Slowest relaxation of a stirred mixture of 3 species

N particles react by
2A ⇌ A + C, k = 1 forward, 3 back
A + B ⇌ 2B, k = 1 forward, 3 back
A + C ⇌ B + C, k = 1 forward, 3 back
2B ⇌ B + C, k = 1 forward, 1 back
2B ⇌ 2C, k = 1 forward, 1 back
B + C ⇌ 2C, k = 1 forward, 1 back
at rates k·nn′/N, or k·n(n − 1)/N for like reactants. Bound the master equation's least nonzero decay rate Δ, over all compositions, as N → ∞.

All bounds are rounded outwards (lower ones down, upper ones up). The percentage width comes from the printed bounds.

Write dp/dt = −Hp/N. Detailed balance holds at A:B:C = 3:1:1, so H is similar to a sum of positive terms hᵢⱼ, one for each pair of particles. Two particles: H = [[2,0,−3,0,0,0], [0,1,0,−6,0,0], [−2,0,4,0,−3,0], [0,−1,0,10,−1,−2], [0,0,−1,−2,5,−2], [0,0,0,−2,−1,4]] on AA,AB,AC,BB,BC,CC. So a pair term has norm at most 11.318.

Upper bounds. The fractions obey a′ = −a² − ab + 2ac + 3b² + 3bc, b′ = ab + ac − 6b² − 3bc + 3c², c′ = a² − 3ac + 3b² − 3c². Near an equilibrium, linear observables are eigenfunctions up to an error of order 1/√N, so each nonzero eigenvalue x of the linearized dynamics is at least Δ. Its matrix is minus the Jacobian. For example, by composition A:B:C,
3:1:1 has [[5,−6,−9], [−2,12,−6], [−3,−6,15]]/5, x(5x − 12)(x − 4) = 0, so Δ ≤ 12/5.

Lower bounds. H² sums products of pair terms that coincide (≥ 0), share one particle (T) or are disjoint (R ≥ 0). If T + tR ≥ κH for n particles and some fixed t, averaging over the n-subsets of N particles gives T + tR(n − 3)/(N − 3) ≥ κH(N − 2)/(n − 2). For large N the left side is at most H², so Δ ≥ κ/(n − 2). For n = 3, κ is the least generalized eigenvalue away from the zero mode. On the class of connected states on which H acts:
AAA,AAB,AAC,ABB,ABC,ACC,BBB,BBC,BCC,CCC: H = [[6,0,−6,0,0,0,0,0,0,0], [0,4,0,−6,−3,0,0,0,0,0], [−6,0,10,0,−3,−6,0,0,0,0], [0,−2,0,12,−1,−2,−18,0,0,0], [0,−2,−2,−2,10,−2,0,−12,0,0], [0,0,−2,−2,−1,12,0,0,−6,0], [0,0,0,−2,0,0,30,−2,−2,0], [0,0,0,0,−2,0,−6,20,−4,−6], [0,0,0,0,0,−2,−6,−4,14,−6], [0,0,0,0,0,0,0,−2,−2,12]], T = [[42,0,−60,0,9,36,0,0,0,0], [0,10,6,−24,−24,6,108,18,0,0], [−60,6,94,12,−27,−96,0,36,18,0], [0,−8,4,72,−1,−20,−558,36,36,0], [6,−16,−18,−2,76,−14,90,−240,42,36], [12,2,−32,−20,−7,102,72,30,−102,18], [0,4,0,−62,5,8,624,−66,−54,24], [0,2,4,12,−40,10,−198,288,−72,−90], [0,0,2,12,7,−34,−162,−72,162,−90], [0,0,0,0,2,2,24,−30,−30,102]], κ = −1.674
That proves nothing.

Lower bounds on Δ as n grows. Knabe's version uses only the n-particle gap ε and the pair term's norm, and the other columns are κ/(n − 2):
n | largest matrix | gap ε of H ≥ | Knabe (ε − 11.318)/(n − 2) | t = 0 | t = 1 | t = 100 | seconds
3 | 10 | 1.883 | none | fails (≈ −1.7) | fails (≈ −1.7) | fails (≈ −1.7) | 0.02
4 | 15 | 3.706 | none | fails (≈ −0.60) | fails (≈ −0.16) | 2.28 | 0.02
5 | 21 | 5.761 | none | fails (≈ −0.13) | 0.471 | 2.360 | 0.03
7 | 36 | 10.4 | none | 0.303 | 1.10 | 2.382 | 0.03
10 | 66 | 17.98 | 0.832 | 0.583 | 1.56 | 2.3905 | 0.05
15 | 136 | 30.58 | 1.48 | 0.777 | 1.90 | 2.3946 | 0.1
25 | 351 | 55.03 | 1.90 | 0.919 | 2.14 | 2.3971 | 0.7

So 2.3971 ≤ Δ ≤ 12/5, a width of 0.12% of the upper bound. A worst state (uncertified) at n = 25, t = 100 has mean composition 59:21:20%, against 60:20:20% for the best equilibrium above.